Foreseeing from small pieces where a 2-RDM bound needs help: the π electrons of thymine with its C5–O6 bond stretched to 2.55 Å

Thymine (C₅H₆N₂O₂, SMILES Cc1c[nH]c(=O)[nH]c1=O, with its heavy atoms numbered from the left), with its C5–O6 bond stretched from 1.21 to 2.55 Å. Bond lengths in Å: C2–C3 1.35; C8–O9 1.21. We keep 10 electrons in 8 localized RHF/6-31G orbitals, and freeze the other 56. Filled in the mean field: 1 = p(N4), 2 = p(N7), 3 = π(C8–O9), 4 = π(C2–C3), 5 = p(O6). Empty: 6 = p(C5), 7 = π*(C2–C3), 8 = π*(C8–O9).

H = Σ h_pq E_pq + ½ Σ (pq|rs)(E_pq E_rs − δ_qr E_ps), where E_pq = a_p†a_q + b_p†b_q, and a and b annihilate up and down electrons. Our bounds are for this finite model, defined by these rounded integrals, with h_pq = h_qp, (pq|rs) = (qp|rs) = (rs|pq) and all others zero. Repulsion integrals under 15 were replaced by their mean field. All energies are in millihartree.
h11 = −2693, h22 = −2793, h33 = −2532, h44 = −2460, h55 = −2303, h66 = −2298, h77 = −2117, h88 = −2290, h12 = −46, h13 = 25, h14 = −79, h15 = −3, h16 = 18, h17 = −26, h18 = 23, h23 = −66, h24 = −67, h25 = −3, h26 = 39, h27 = 26, h28 = −31, h34 = −109, h36 = −19, h37 = 2, h38 = −116, h45 = 1, h46 = −27, h47 = 12, h48 = −91, h56 = 19, h67 = 9, h68 = −12, h78 = −45
(11|11) = 566, (11|22) = 238, (11|33) = 150, (11|44) = 256, (11|55) = 151, (11|66) = 375, (11|77) = 307, (11|88) = 185, (22|22) = 563, (22|33) = 248, (22|44) = 212, (22|55) = 150, (22|66) = 376, (22|77) = 204, (22|88) = 326, (33|33) = 597, (33|44) = 215, (33|55) = 96, (33|66) = 171, (33|77) = 198, (33|88) = 484, (44|44) = 435, (44|55) = 103, (44|66) = 208, (44|77) = 441, (44|88) = 272, (55|55) = 794, (55|66) = 189, (55|77) = 107, (55|88) = 107, (66|66) = 526, (66|77) = 221, (66|88) = 217, (77|77) = 484, (77|88) = 247, (88|88) = 521
(16|16) = 67, (17|17) = 36, (26|26) = 68, (28|28) = 41, (38|38) = 135, (47|47) = 124, (48|48) = 27
(11|16) = −89, (11|17) = 80, (11|18) = 31, (11|26) = 40, (11|37) = 17, (11|38) = 25, (11|47) = −50, (11|67) = −41, (22|16) = 40, (22|26) = −90, (22|27) = −26, (22|28) = −77, (22|34) = 16, (22|38) = 47, (22|48) = 26, (22|68) = 40, (33|18) = −27, (33|24) = 17, (33|26) = −30, (33|28) = 51, (33|34) = 18, (33|36) = 19, (33|37) = −35, (33|38) = −112, (33|47) = 34, (33|48) = 47, (44|16) = −20, (44|17) = −41, (44|28) = 15, (44|38) = 42, (44|46) = 27, (44|47) = 20, (44|48) = −40, (44|78) = −24, (55|16) = 15, (55|26) = 15, (55|56) = −19, (66|12) = 26, (66|16) = 53, (66|17) = 39, (66|26) = 52, (66|28) = −42, (66|38) = 28, (66|46) = −36, (77|14) = 19, (77|16) = −37, (77|17) = −37, (77|27) = 17, (77|34) = −19, (77|37) = 19, (77|38) = 36, (77|46) = 25, (77|47) = −17, (77|48) = −47, (77|78) = −18, (88|18) = −26, (88|23) = 16, (88|24) = 22, (88|26) = −45, (88|28) = 46, (88|34) = 31, (88|37) = −21, (88|38) = 18, (88|47) = 47, (88|48) = 56
(14|47) = −28, (16|17) = −22, (23|38) = 24, (26|28) = 21, (34|38) = 15, (37|47) = −15, (47|67) = 18, (47|78) = −30

We want to raise a lower bound on the energy E of the lowest singlet. In a large molecule, trying every condition would be too slow. Can small pieces of it, as in the method of increments, tell us which to add? The variational 2-RDM (two-electron reduced density matrix) lower bound, or bootstrap, is a semidefinite program. Its unknowns are the one- and two-body moments (expectation values), and it minimizes ⟨H⟩ under conditions that the true state meets. The moments that it finds, the minimizer, need not be those of any state. They can be taken real, and averaged over spin rotations. We start with the sum rules ⟨N⟩ = 10, ⟨E_pq N⟩ = 10⟨E_pq⟩ and ⟨S²⟩ = 0, and with ⟨O†O⟩ ≥ 0 for every O that removes two electrons (the P condition), adds two (Q) or moves one (G). At each step we try several further conditions, and keep the cheapest that gains at least three quarters as much as the best.

For orbital 1, say, α1 = a1†a1, β1 = b1†b1, α1′ = 1 − α1, n1 = E11, m1 = 2 − n1, S1 is its spin, and z1 and d1 project on zero and double occupation. A configuration lists the number of electrons in each orbital. The upper bound comes from a trial state, here the lowest singlet eigenvector, at −15386.483. Its main configurations, with their weights rounded down, are 22222000 92.7%, 22202020 2.6%, 22022002 2.0%, 20222200 0.38%, 02222200 0.37%, 22122001 0.30%. Numbers are computed in floating point unless they are called proved. Proved bounds are rounded outwards. Unproved energies and gains can be off by 1 in their last digit, as we round them so that they add up. Working uses the printed numbers, an expectation value given without working uses the unrounded moments, and a 0 may be a small number rounded.

We group each empty orbital with the filled one with which it has the largest exchange integral (pq|pq), which gives {1}, {2,6}, {3,8}, {4,7} and {5}. A piece is a few of these groups, with the other orbitals frozen at their mean-field occupations. P, Q and G are exact for two electrons or two holes, so the error starts with pairs of groups. We compare them with the lowest singlet of each such piece that has two to four empty orbitals.
piece | filled orbitals | largest integral that excites both | gap
{2,3,6,8} | p(N7) and π(C8–O9) | none | 0.691
{2,4,6,7} | p(N7) and π(C2–C3) | none | 0.013
{3,4,7,8} | π(C8–O9) and π(C2–C3) | (37|47) = −15 | 0.769
If these errors simply added, the whole bound's would be 1.473.

Step 1. P, Q and G give −15395.154, which leaves a gap of 8.671. We show a few of the moments, rounded, in units of 10⁻⁴. We mostly pick ones that differ a lot from the trial state's, or that a test below depends on.
moment | meaning | trial state | minimizer
n6 | electrons in p(C5) | 217 | 411
z2 | p(N7) empty | 61 | 125
n6n7 | electrons in p(C5) times electrons in π*(C2–C3) | 31 | 387
n6n8 | electrons in p(C5) times electrons in π*(C8–O9) | 26 | 340
E61² | a pair from p(N4) to p(C5) | −1250 | −1694
E62² | a pair from p(N7) to p(C5) | −1262 | −1739
E82n6 | an electron from p(N7) to π*(C8–O9), times electrons in p(C5) | 5 | 112
Against the trial state, the minimizer changes the terms of H that move no electrons by +22.61. Among the others, it saves most on moving a pair from p(N7) to p(C5) (−3.24), then a pair from p(N4) to p(C5) (−2.98), then an electron from p(N7) to π*(C8–O9) (−2.44).
With K = n6 + n7 + n8 electrons excited, ⟨K(K − 1)⟩/⟨K⟩ would be 1 for double excitations alone. It is 1.03 in the trial state and 1.98 in the minimizer, whose excitations come in larger bunches.

To find the numbered tests, we scan thousands of simple inequalities at the minimizer, and pick a few that it breaks, favouring short ones with a large estimated gain.

Erdahl's T2 condition is ⟨O†O + OO†⟩ ≥ 0 for any sum O of products of a creator followed by two annihilators. The three-body terms cancel.
(1) This tests the amplitude for moving an electron from p(N7) to π*(C8–O9) with the T2 operators u = b2†a2a6, v = b8†a2a6 and w = b8†a2a8, writing (u,v) for ⟨u†v + vu†⟩.
(u,u) = ⟨α2β2′α6 + α2′β2α6′⟩ = ⟨½ m2 − z2 + ⅔ S2·S6⟩ = ½(278) − 125 + ⅔(−18) = 2
(v,v) = ⟨α2α6β8′ + α2′α6′β8⟩ = ⟨½ n6 − ¼ m2n6 + ¼ m2n8 − ¼ n6n8 + ⅓ S2·S6 + ⅓ S2·S8 + ⅓ S6·S8⟩ = ½(411) − ¼(479) + ¼(387) − ¼(340) + ⅓(−18) + ⅓(−4) + ⅓(−1) ≈ 90
(w,w) = ⟨α2α8β8′ + α2′α8′β8⟩ = ⟨½ n8 − d8 + ⅔ S2·S8⟩ = ½(649) − 286 + ⅔(−4) ≈ 36
(u,v) = ⟨b8†b2α2′ − b8†b2α6⟩ = ⟨½ E82m2 − ⅓ E82n6 − ⅙ E62E86⟩ = ½(−28) − ⅓(112) − ⅙(−53) = −42.5
(u,w) = ⟨−a6†b8†b2a8⟩ = ⟨−⅙ E62n8 − ⅓ E82E68⟩ = −⅙(128) − ⅓(−59) ≈ −1.7
(v,w) = ⟨a8†a6 − a8†a6α2′ − a8†a6β8⟩ = ⟨½ E86 − ½ E86n8 − ⅙ E86m2 − ⅙ E82E26⟩ = ½(−31) − ½(−6) − ⅙(72) − ⅙(38) ≈ −31
For O = 3u + v + w, (O,O) = 9(2) + 90 + 36 + 6(−42.5) + 6(−1.7) + 2(−31) ≈ −183, which is impossible. The trial state gives 67.

T1 is like T2, but for products of three annihilators. Braces limit O to some orbitals. Doublet or quartet limits O to that spin. We can ask that a few orbitals have a positive reduced density matrix, with only the electron numbers and spins that the other orbitals can complete. Its higher moments are new unknowns, shared with any other condition on those orbitals.
A condition's cost is its number of Lagrange multipliers: one for an equation or inequality, and r(r + 1)/2 for each spin block with r rows, which makes 6304 for P, Q and G. Its gain is the rise in the bound when we add it and solve again. Its gain in its piece is defined in the same way, for the piece made of its own orbitals, with the conditions kept so far that lie there.
condition | cost | gain in its piece | gain
T1 on {2,3,6,8} | 220 | 0.672 | 0.447
T1 on {2,4,6,7} | 220 | 0.006 | 0.003
T1 on {3,4,7,8} | 220 | 0.746 | 0.517
quartet T2 on {2,3,6,8} | 300 | 0.672 | 0.642
density matrix of {2,4,6,7} | 902 | 0.013 | 0.825
density matrix of {3,4,7,8} | 902 | 0.769 | 1.224
We keep the density matrix of {3,4,7,8}, and the gap falls to 7.447.

Step 2.
moment | meaning | trial state | minimizer
z2 | p(N7) empty | 61 | 120
n6n7 | electrons in p(C5) times electrons in π*(C2–C3) | 31 | 382
n6n8 | electrons in p(C5) times electrons in π*(C8–O9) | 26 | 349
E62² | a pair from p(N7) to p(C5) | −1262 | −1706
E82n6 | an electron from p(N7) to π*(C8–O9), times electrons in p(C5) | 5 | 114
⟨K(K − 1)⟩/⟨K⟩ is 1.82, against 1.03 in the trial state.

The negative eigenvalues of the whole T1 matrix, over spin orbitals, add up to −1920 in those units, with most weight on products of the orbitals 238 (8%), 147 (7%), 126 (7%) and 378 (5%). Those of T2 add up to −10381, led by 4†17 (2%), 6†38 (2%), 7†47 (2%) and 7†46 (2%).

(2) This tests the amplitude for moving an electron from p(N7) to π*(C8–O9) with the T2 operators u = b2†a2a6 and v = b8†a2a6.
(u,u) = ⟨α2β2′α6 + α2′β2α6′⟩ = ⟨½ m2 − z2 + ⅔ S2·S6⟩ = ½(268) − 120 + ⅔(−18) = 2
(v,v) = ⟨α2α6β8′ + α2′α6′β8⟩ = ⟨½ n6 − ¼ m2n6 + ¼ m2n8 − ¼ n6n8 + ⅓ S2·S6 + ⅓ S2·S8 + ⅓ S6·S8⟩ = ½(414) − ¼(462) + ¼(372) − ¼(349) + ⅓(−18) + ⅓(−5) + ⅓(−1) ≈ 89
(u,v) = ⟨b8†b2α2′ − b8†b2α6⟩ = ⟨½ E82m2 − ⅓ E82n6 − ⅙ E62E86⟩ = ½(−27) − ⅓(114) − ⅙(−55) ≈ −42
For O = 3u + v, (O,O) = 9(2) + 89 + 6(−42) = −145, which is impossible. The trial state gives 59.

T2′ extends T2 by letting each of its two squares add its own single annihilators, on any of the same orbitals, to O.
condition | cost | gain in its piece | gain
T1 on {2,4,6,7} | 220 | 0.006 | 0.001
quartet T2 on {2,3,6,8} | 300 | 0.672 | 0.644
quartet T2 on {3,4,7,8} | 300 | 0.000 | 0.000
T1 on {2,4,5,6,7} | 875 | 0.006 | 0.001
density matrix of {2,3,6,8} | 902 | 0.691 | 1.767
density matrix of {2,4,6,7} | 902 | 0.013 | 0.869
quartet T2 on {2,4,5,6,7} | 1275 | 0.006 | 0.355
T2′ on {2,4,6,7} | 2928 | 0.013 | 0.458
T2′ on {3,4,7,8} | 2928 | 0.000 | 0.000
We keep the density matrix of {2,3,6,8}, and the gap falls to 5.680.

Step 3.
moment | meaning | trial state | minimizer
z1 | p(N4) empty | 57 | 109
m1n7 | holes in p(N4) times electrons in π*(C2–C3) | 63 | 354
n6n7 | electrons in p(C5) times electrons in π*(C2–C3) | 31 | 345
E61² | a pair from p(N4) to p(C5) | −1250 | −1638
E71n6 | an electron from p(N4) to π*(C2–C3), times electrons in p(C5) | −3 | −96
⟨K(K − 1)⟩/⟨K⟩ is 1.55, against 1.03 in the trial state.

(3) This tests the amplitude for moving an electron from p(N4) to π*(C2–C3) with the T2 operators u = b1†a1a6, v = b1†a1a7 and w = b7†a1a6.
(u,u) = ⟨α1β1′α6 + α1′β1α6′⟩ = ⟨½ m1 − z1 + ⅔ S1·S6⟩ = ½(252) − 109 + ⅔(−21) = 3
(v,v) = ⟨α1β1′α7 + α1′β1α7′⟩ = ⟨½ m1 − z1 + ⅔ S1·S7⟩ = ½(252) − 109 + ⅔(−2) ≈ 15.7
(w,w) = ⟨α1α6β7′ + α1′α6′β7⟩ = ⟨½ n6 − ¼ m1n6 + ¼ m1n7 − ¼ n6n7 + ⅓ S1·S6 + ⅓ S1·S7 + ⅓ S6·S7⟩ = ½(363) − ¼(428) + ¼(354) − ¼(345) + ⅓(−21) + ⅓(−2) + ⅓(−11) ≈ 65
(u,v) = ⟨−a7†a6α1′ + a7†a6β1′⟩ = ⟨⅙ E76m1 − ⅓ E71E16⟩ = ⅙(−61) − ⅓(−23) = −2.5
(u,w) = ⟨b7†b1α1′ − b7†b1α6⟩ = ⟨½ E71m1 − ⅓ E71n6 − ⅙ E61E76⟩ = ½(16) − ⅓(−96) − ⅙(62) ≈ 29.7
(v,w) = ⟨−a7†b7†b1a6⟩ = ⟨−½ E71E76⟩ = −½(−31) = 15.5
For O = 3u + v − w, (O,O) = 9(3) + 15.7 + 65 + 6(−2.5) − 6(29.7) − 2(15.5) = −116.5, which is impossible. The trial state gives 67.

From here on, if no candidate gains much, we also try T2′ on one or two pieces of three groups, which we pick by an estimate on the whole molecule.
condition | cost | gain in its piece | gain
T1 on {2,4,6,7} | 220 | 0.006 | 0.000
T1 on {3,4,7,8} | 220 | 0.000 | 0.000
quartet T2 on {2,3,6,8} | 300 | 0.000 | 0.000
T1 on {2,4,5,6,7} | 875 | 0.006 | 0.000
density matrix of {2,4,6,7} | 902 | 0.013 | 0.740
T1 on {2,3,4,6,7,8} | 2695 | 0.453 | 0.696
T2′ on {1,2,4,6,7} | 10455 | 1.852 | 2.448
T2′ on {2,3,4,6,7,8} | 30201 | 0.876 | 3.569
The last addition has cut the gain of quartet T2 on {2,3,6,8} from 0.644 to 0.000. We keep T2′ on {2,3,4,6,7,8}, and the gap falls to 2.111.

Step 4.
moment | meaning | trial state | minimizer
m1 | holes in p(N4) | 133 | 191
n6 | electrons in p(C5) | 217 | 279
m1n7 | holes in p(N4) times electrons in π*(C2–C3) | 63 | 143
E61 | an electron from p(N4) to p(C5) | 462 | 530
E61² | a pair from p(N4) to p(C5) | −1250 | −1431
Against the trial state, the minimizer changes the terms of H that move no electrons by +7.62. Among the others, it saves most on moving a pair from p(N4) to p(C5) (−1.21), then an electron from p(N4) to p(C5) (−0.93), then a pair from p(N4) to π*(C2–C3) (−0.80).

The negative eigenvalues of T1 add up to −341, led by 167 (16%), 147 (12%), 126 (8%) and 478 (8%). Those of T2 add up to −1391, led by 4†16 (4%), 1†16 (4%), 1†17 (4%) and 1†38 (3%).

condition | cost | gain in its piece | gain
T1 on {2,4,6,7} | 220 | 0.006 | 0.000
quartet T2 on {2,3,6,8} | 300 | 0.000 | 0.000
T1 on {3,4,5,7,8} | 875 | 0.000 | 0.000
T1 on {2,3,4,6,7,8} | 2695 | 0.000 | 0.012
T2′ on {3,4,7,8} | 2928 | 0.000 | 0.000
T2′ on {1,2,4,6,7} | 10455 | 1.852 | 0.715
T2′ on {1,3,4,7,8} | 10455 | 0.043 | 0.324
We keep T2′ on {1,2,4,6,7}, and the gap falls to 1.396.

Step 5.
moment | meaning | trial state | minimizer
m1 | holes in p(N4) | 133 | 168
n6 | electrons in p(C5) | 217 | 258
m1n8 | holes in p(N4) times electrons in π*(C8–O9) | 11 | 46
E61 | an electron from p(N4) to p(C5) | 462 | 499
E61² | a pair from p(N4) to p(C5) | −1250 | −1333

condition | cost | gain in its piece | gain
T1 on {2,4,6,7} | 220 | 0.006 | 0.000
quartet T2 on {1,2,4,6,7} | 1275 | 0.000 | 0.000
quartet T2 on {1,3,4,7,8} | 1275 | 0.031 | 0.054
quartet T2 on {2,3,5,6,8} | 1275 | 0.000 | 0.000
quartet T2 on {3,4,5,7,8} | 1275 | 0.000 | 0.000
T2′ on {2,3,6,8} | 2928 | 0.000 | 0.000
T2′ on {3,4,7,8} | 2928 | 0.000 | 0.000
T2′ on {1,2,3,6,8} | 10455 | 0.123 | 0.058
T2′ on {1,3,4,7,8} | 10455 | 0.043 | 0.113
We keep T2′ on {1,3,4,7,8}, and the gap falls to 1.283.

At three of the five steps, a condition with the largest gain in its piece also gained most in the whole. These five additions cost 52915. Leaving out each addition in turn would lose 0.001, 0.006, 1.600, 0.504 and 0.113. For comparison, P, Q and G would leave 1.984 with all of T1 at a cost of 15792, or 0.219 with all of T2′ at a cost of 164856.

For the conditions that we kept, the Lagrange multipliers write H as a constant plus terms with nonnegative expectation values (a sum-of-squares certificate, too long to print). Rounding them and the trial state, checking in exact arithmetic and rounding the result outwards proves −15387.767 ≤ E ≤ −15386.482.
Evaluating the certificate in the trial state shows where the remaining gap is, rounded so as to add up: 0.093 in P, 0.091 in Q, 0.170 in G, 0.001 in the density matrix of {3,4,7,8}, 0.015 in the density matrix of {2,3,6,8}, 0.443 in T2′ on {2,3,4,6,7,8}, 0.316 in T2′ on {1,2,4,6,7} and 0.154 in T2′ on {1,3,4,7,8}.